Lowest level of a polyomino of 15 squares with free, attractive and repulsive walls

· A B C D · ·
· E F G H I ·
J K · L M N O

In the union of these 15 unit squares, a particle has the energy ∫|∇ψ|² + ∮αψ², so that ∂ψ/∂n + αψ = 0 on the boundary. Here α = 1 along the bottom of JK and the bottom of F; α = −1 along the left of J, the left of L and the top of I; and α = 0 (free, or Neumann) on every other wall. Bound the lowest eigenvalue λ, in the continuum, and decide its sign. Also bound s = ∫ψ² over the walls with α = −1, for the normalized ground state.

Bounds are rounded outwards (lower ones down, upper ones up). Gaps and the bounds on s come from the printed numbers.

A constant ψ gives λ ≤ (1×3 − 1×3)/15 = 0. Along a straight run of squares, the energy per unit probability is at least the lowest level of an interval with the same length and end coefficients.

direction | runs | length | α at the ends | level ≥
along x | ABCD | 4 | 0, 0 | 0
along x | EFGHI | 5 | 0, 0 | 0
along x | JK | 2 | −1, 0 | −1.067
along x | LMNO | 4 | −1, 0 | −1.002
along y | AEK | 3 | 0, 1 | 0.157
along y | BF | 2 | 0, 1 | 0.289
along y | CGL, DHM | 3 | 0, 0 | 0
along y | IN | 2 | −1, 0 | −1.067
along y | J | 1 | 0, 1 | 0.740
along y | O | 1 | 0, 0 | 0

No square's two runs are cheaper than N's, so slicing gives λ ≥ −2.069.

From above, try a piecewise bilinear ψ with these corner values:

 ·  2  3  4  6  6  ·  ·
 ·  2  3  4  6 10 19  ·
 4  2  2  6  7  8  7  6
 3  1  1 15  7  7  6  6

Summed over A to O, ∫|∇ψ|² = (6 + 6 + 24 + 64 + 4 + 48 + 28 + 48 + 490 + 30 + 6 + 276 + 4 + 12 + 4)/6 = 175 and ∫ψ² = (228 + 444 + 912 + 1792 + 184 + 528 + 1204 + 2184 + 4576 + 240 + 84 + 2874 + 1894 + 1770 + 1408)/36 = 1129/2. The integral of ψ² is 1039/3 where α = −1 and 68/3 where α = 1. So λ ≤ −892/3387 ≤ −0.2633.

Hersch's method gives each shared edge its own number p, and adds p∫ψ² over that edge to the energy on one side and −p∫ψ² on the other, which changes nothing in total. Each square then separates into intervals with these Robin coefficients at their ends (α at walls), and λ is at least the lowest square's level. The table gives each interval's two coefficients and its ground state, with rounded constants and coordinates measured within the square, and adds up the exact levels, each rounded down.

square | x ends: ground state | y ends: ground state | level ≥
A | (0, −0.53): cosh(0.799x) | (0.17, 0): cos(0.401(1−y)) | −0.639 + 0.160 = −0.479
B | (0.53, −0.4): sinh(0.280x + 0.59) | (−0.35, 0): cosh(0.628(1−y)) | −0.079 − 0.395 = −0.474
C | (0.4, −0.4): exp(0.4x) | (−0.29, 0): cosh(0.566(1−y)) | −0.160 − 0.321 = −0.481
D | (0.4, 0): cos(0.593(1−x)) | (−0.66, 0): cosh(0.913(1−y)) | 0.351 − 0.835 = −0.484
E | (0, −0.57): cosh(0.835x) | (0.5, −0.17): cos(0.469y − 0.82) | −0.697 + 0.220 = −0.477
F | (0.57, −1.2): cosh(1.27x + 0.48) | (1, 0.35): cos(1.07y − 0.75) | −1.623 + 1.142 = −0.481
G | (1.2, 0.1): cos(0.985x − 0.88) | (−1.08, 0.29): cosh(1.21(1−y) + 0.25) | 0.969 − 1.454 = −0.485
H | (−0.1, −0.83): cosh(1.09x − 0.092) | (0.15, 0.66): cos(0.842y − 0.18) | −1.190 + 0.708 = −0.482
I | (0.83, 0): cos(0.802(1−x)) | (0.64, −1): cosh(1.06y + 0.70) | 0.643 − 1.126 = −0.483
J | (−1, 0.41): cosh(1.11(1−x) + 0.39) | (1, 0): cos(0.860(1−y)) | −1.223 + 0.740 = −0.483
K | (−0.41, 0): cosh(0.687(1−x)) | (1, −0.5): 1 + 1.00y | −0.473
L | (−1, 0.32): cosh(1.12(1−x) + 0.29) | (0, 1.08): cos(0.885y) | −1.266 + 0.782 = −0.484
M | (−0.32, 0.04): cosh(0.568(1−x) + 0.071) | (0, −0.15): cosh(0.397y) | −0.323 − 0.158 = −0.481
N | (−0.04, 0.42): cos(0.567x + 0.070) | (0, −0.64): cosh(0.896y) | 0.321 − 0.803 = −0.482
O | (−0.42, 0): cosh(0.697(1−x)) | (0, 0): 1 | −0.486

Hence λ ≥ −0.486, set by O. Subdividing tightens this. Each row below uses the optimal p on its grid for the lower bound, and Rayleigh–Ritz with piecewise biquadratic functions for the upper one. The best trial state's kinetic energy is 0.562. Graded parts grow as 1:3:5:… from both ends.

parts per side | numbers p | functions | lower | upper | gap/kinetic energy | time
1 | 19 | 83 | −0.482 | −0.371 | 20% | 10 ms
2 equal | 98 | 285 | −0.430 | −0.384 | 8.2% | 30 ms
4 graded | 436 | 1049 | −0.405 | −0.391 | 2.5% | 70 ms
8 graded | 1832 | 4017 | −0.3960 | −0.3925 | 0.62% | 0.2 s
16 graded | 7504 | 15713 | −0.39360 | −0.39271 | 0.16% | 1.1 s

The attraction pulls λ below zero, which the bilinear trial state is the first to prove.

If α = −1 is changed to β, the old ground state shows that the new level is at most −0.39271 + (β + 1)s.

β | lower | upper | hence
−1.5 | −1.4525 | −1.4520 | s ≤ 2.12
−1.1 | −0.5024 | −0.5003 | s ≤ 1.10
−0.9 | −0.3048 | −0.3035 | s ≥ 0.879
−0.5 | −0.07437 | −0.07397 | s ≥ 0.636

The best biquadratic trial state has s = 0.978, with 56.3% along the top of I, 41.5% along the left of L and 2.2% along the left of J.